The mixture A₁₀B₆ in a three-dimensional trap, with Gaussian forces

Ten bosons A of mass 1 and six bosons B of mass 2 move in ℝ³, each with p²/2m + ½mx² (ħ = ω = 1). A pair at distance r has V = 0 for AA, V = 0.1 exp(−r²) for AB and V = −0.2 exp(−r²) for BB. E is the ground-state energy.

Bounds, including those on the pairs' levels, are rounded outwards (lower ones down, upper ones up). The gap and percentages come from the printed numbers.

The total mass is 10 + 12 = 22. Post's identity makes H − 3/2 a sum of pair terms ½wp² + ½kr² + V, with k = mm′/22 and w = (m + m′)²/(22mm′). Bazley's projection certifies their levels.
pair | number | k | w | √(wk) | first order | level ≥
AA | 45 | 1/22 | 2/11 | 0.09091 | 0.1364 + 0 | 0.1363
AB | 60 | 1/11 | 9/44 | 0.13636 | 0.2045 + 0.0253 | 0.2282
BB | 15 | 2/11 | 2/11 | 0.1818 | 0.2727 − 0.0707 | 0.1959
So E ≥ 1.5 + 45 × 0.1363 + 60 × 0.2282 + 15 × 0.1959 = 24.2640.

The internal kinetic energy of A₁₀ and B₆ can be reshared, since any normalized mix of pᵢ − P/N, pⱼ − P′/N′ and two species' relative momentum is conjugate to r, with P and P′ their total momenta. A share s from N bosons of total mass M gives like pairs w = 4s/M, and n unlike pairs √w = Σ√(s(N − 1)²/Mn) + √((M + M′)²/22MM′n). A gives 0.51 (was 5/11) to AA and 0.49 (was 6/11) to AB; B gives 0.32 (was 5/11) to AB and 0.68 (was 6/11) to BB (0.32 s to optimize).
pair | w, rounded down | √(wk) | first order | level ≥
AA | 0.51 × 2/5 ≥ 0.20400 | 0.096295 | 0.1444 + 0 | 0.1444
AB | [√(0.49 × 27/200) + √(0.32 × 5/144) + √(11/3600)]² ≥ 0.17462 | 0.1260 | 0.1890 + 0.0271 | 0.2142
BB | 0.68 × 1/3 ≥ 0.22666 | 0.2030 | 0.3045 − 0.0650 | 0.2342
Now E ≥ 1.5 + 45 × 0.1444 + 60 × 0.2142 + 15 × 0.2342 = 24.3630.

From above take exp(−½Σar²), with a = 0.046 for AA, 0.081 for AB and 0.22 for BB. A pair has ⟨r²⟩ = (3/2)R and ⟨exp(−r²)⟩ = (1 + R)^(−3/2), where R is its resistance in a network of conductances a. Modes within A have stiffness 10 × 0.046 + 6 × 0.081 = 0.946 and within B have stiffness 10 × 0.081 + 6 × 0.22 = 2.13. Energies are rounded up.
pair | R | (3/4)a(1/m + 1/m′) | (3/4)kR | ⟨V⟩ | all such pairs
AA | 2/0.946 ≈ 2.11416 | 0.069000 | 0.072074 | 0 | 6.348330
AB | (9/10)/0.946 + (5/6)/2.13 + 1/4.860 ≈ 1.54837 | 0.091125 | 0.105571 | 0.024582 | 13.276680
BB | 2/2.13 ≈ 0.938967 | 0.165000 | 0.128041 | −0.074075 | 3.284490
With the centre of mass, E ≤ 24.4095.

So 24.3630 ≤ E ≤ 24.4095. The gap 0.0465 is 1.8% of the trial state's Σ|⟨V⟩| = 2.59, and resharing closed 68% of Post's. Gaussians of the unrounded widths overshoot the reshared levels by totals of 0.0019 for AA, 0.0321 for AB and 0.0122 for BB, leaving 0.0003 for the trial state's extra kinetic energy and rounding. Repulsion wins, as E is above the free 24.

Changing only AB gives:
V for AB | A's share to AB | Post | reshared | upper
−0.1 exp(−r²) | 0.6 | 21.222 | 21.256 | 21.293
0.05 exp(−r²) | 0.52 | 23.574 | 23.638 | 23.664
0.2 exp(−r²) | 0.44 | 25.500 | 25.695 | 25.838